Weighted clusters for a compass-type model on the face-centred cubic lattice, K = (−1, −1)

Spins 1/2 with Pauli matrices σ = (X, Y, Z) sit on the infinite face-centred cubic lattice. Its 3D cell has one site (A), and A(1,0,0) is A shifted by (1,0,0) cells. Each cell's six bonds form two symmetry classes:
class 1, K₁ = −1: x-bonds A–A(1,0,0), A–A(0,1,0), A–A(1,0,1), A–A(0,1,1) (making a connected net)
class 2, K₂ = −1: y-bonds A–A(0,0,1), A–A(1,−1,0) (making sheets)
H = Σ K σᵞᵢσᵞⱼ counts each bond once. Here γ is the bond's own axis. Bound the ground-state energy per site, e.

Bounds are rounded outwards (lower ones down, upper ones up), and a tiny safety margin can shift even round values. Gaps and percentages come from the printed numbers.

Let k₁, k₂ be the means of ⟨σᵞσᵞ⟩ over each class. Then e = −4k₁ − 2k₂. A site's half of its bonds splits by axis into anticommuting sums, with norms (4, 2) at A. Their squares add, so e ≥ −√(4² + 2²) ≥ −4.4722.

Any state bounds e from above. These repeat a unit along the given cell vectors, perhaps with commuting or disjoint gates on top, so that interval arithmetic can evaluate them on the infinite lattice.
optimized unit | repeated by | e ≤
one unentangled spin | (1,0,0) (0,1,0) (0,0,1) | −4 + 10⁻⁶
one spin with 6 commuting gates exp(−iθSᶻSᶻ), one a bond, in local axes | (1,0,0) (0,1,0) (0,0,1) | −4.0621
one 16-site cluster | (2,1,1) (2,−2,0) (1,0,3) | −4.0315
one 16-site cluster joined by four 4-site gates | (2,1,1) (2,−2,0) (1,0,3) | −4.0438

For Anderson's cluster bound, spread one cell's total couplings, −4 for k₁ and −2 for k₂, over the matching terms in a cluster, to make an operator W. Averaged over its symmetry copies, ⟨W⟩ = e in the ground state, so e ≥ λ for its lowest eigenvalue λ. The weights can be tuned, and other terms added with weights that cancel over equivalent places, since neither changes that average. These are six of 50 clusters tried with tuned weights, each the best trade-off of bound and simplicity in its size range, except V, picked as a weaker contrast:
I, a triangle with two of its 22 neighbours: A, A(0,−1,0), A(0,0,1), A(0,−1,1), A(0,−1,−1)
II, a triangle with four of its 22 neighbours: A, A(0,−1,0), A(0,0,1), A(−1,0,0), A(1,−2,0), A(1,−1,0), A(1,−1,1)
III, A with eight of its twelve neighbours: A, A(−1,0,0), A(0,−1,0), A(−1,0,−1), A(0,−1,−1), A(0,0,−1), A(1,−1,0), A(0,0,1), A(−1,1,0)
IV, A with ten of its twelve neighbours: A, A(−1,0,0), A(0,−1,0), A(−1,0,−1), A(0,−1,−1), A(0,0,−1), A(1,−1,0), A(0,0,1), A(−1,1,0), A(0,1,0), A(1,0,1)
V, A with eight of its twelve neighbours and two further sites: A, A(1,0,0), A(−1,0,0), A(0,1,0), A(0,−1,0), A(1,0,1), A(−1,0,−1), A(0,1,1), A(0,−1,−1), A(1,1,1), A(−1,−1,−1)
VI, A with its twelve neighbours: A, A(0,0,1), A(0,0,−1), A(1,−1,0), A(−1,1,0), A(1,0,0), A(−1,0,0), A(0,1,0), A(0,−1,0), A(1,0,1), A(−1,0,−1), A(0,1,1), A(0,−1,−1)

The table has certified lower bounds on e, with the number of free weights in brackets. The gap is from a row's best bound to the best trial state's energy, relative to that energy's magnitude, 4.0621.
cluster | sites | bonds by class | equal weights | tuned weights | added pair terms | added four-site terms | gap | seconds
I | 5 | 4+3 | −4.2213 | −4.2152 (2) | −4.1591 (6) | −4.1541 (12) | 2.3% | 0.1
II | 7 | 8+6 | −4.1574 | −4.1395 (3) | −4.1370 (9) | −4.1367 (30) | 1.8% | 0.6
III | 9 | 12+8 | −4.1305 | −4.1009 (2) | −4.0790 (9) | −4.0781 (81) | 0.39% | 3
IV | 11 | 18+8 | −4.1658 | −4.1003 (6) | −4.0783 (36) | not run | 0.40% | 4
V | 11 | 16+8 | −4.2716 | −4.2716 (1) | −4.1397 (6) | −4.1397 (33) | 1.9% | 1
VI | 13 | 24+12 | −4.1452 | −4.0997 (2) | −4.0779 (9) | not run | 0.39% | 5
On VI, tuned weights close 55% of the gap from −4.1452 and added pair terms 26%. The 9 sites of III beat the 11 of V by 0.0616.

Number the sites of III from 1 to 9. Each row's terms share its weight evenly.
for | terms | equal weight | mean in a ground state of that W | tuned weight
k₁ | 1–2, 1–3, 1–4, 1–5 | −4/3 | 0.948 | −3.4
k₁ | 2–8, 2–9, 3–7, 3–8, 4–6, 4–9, 5–6, 5–7 | −8/3 | 0.972 | −0.6
k₂ | 1–6, 1–7, 1–8, 1–9 | −1 | 0.136 | −1.2
k₂ | 2–3, 2–4, 3–5, 4–5 | −1 | 0.137 | −0.8
Equal weights let k₁ be 0.948 on 1–2 but 0.972 on the equivalent 2–8. Tuning gives these two terms the weights −0.85 and −0.075, and both means become 0.969 in a mixture of the tuned W's lowest states. With these rounded weights, interval Cholesky factorization proves W ≥ −4.1010, so e ≥ −4.1010. The table's −4.1009 comes from a separate certificate, with the weights tuned to seven decimals.

That optimum still tells apart operators that the lattice makes equivalent. Added terms equalize the set below, the best of up to four tried, using one of the seven further free weights.
added terms | mean beforehand | weight
X₁X₇, X₁X₈, X₁X₆, X₁X₉ | 0.971 | −1.8
X₂X₃, X₂X₄, X₄X₅, X₃X₅ | 0.987 | 1.8
The four earlier weights are now −4.9, 0.9, −1.7, −0.3. With this rounding, W ≥ −4.0797, so e ≥ −4.0797, a gain of 0.0213. The table's −4.0790 comes from a separate certificate, with all nine free weights tuned to seven decimals.

The best lower bound is the table's entry for VI with added pair terms, whose certificate isn't printed. So −4.0779 ≤ e ≤ −4.0621, which is 0.0621 to 0.0779 below the unentangled state's −4. Diagonalizing 15 sites with periods (2,1,1) (2,−2,1) (1,−2,−2) gives an uncertified −4.0701.
uncertified mean | optimum of cluster VI | best trial state | difference × coefficient in e
k₁ | 0.9754 | 0.9847 | −0.0372
k₂ | 0.0881 | 0.0618 | 0.0526
The last column adds up to 0.0154, which differs from cluster VI's gap of 0.0158 owing to rounding.

Retuning cluster IV, without added terms, at other values of K₂ gives these bounds, beside its uncertified means:
K₂ | e ≥ | k₁ | k₂
−1.75 | −4.3925 | 0.81 | 0.33
−1.5 | −4.2584 | 0.90 | 0.22
−1.25 | −4.1664 | 0.94 | 0.15
−0.75 | −4.0536 | 0.98 | 0.08
−0.5 | −4.0228 | 0.99 | 0.05
0 | −4.0001 | 1.00 | 0.00
Used as a trial state at another K₂, the original ground state has energy e + (2k₂)(K₂ + 1), which can't be below that row's bound. Since e ≤ −4.0621, K₂ = −0.5 gives k₂ ≥ (−4.0228 + 4.0621)/1 ≥ 0.039 and K₂ = −1.5 gives k₂ ≤ (−4.2584 + 4.0621)/(−1) ≤ 0.197.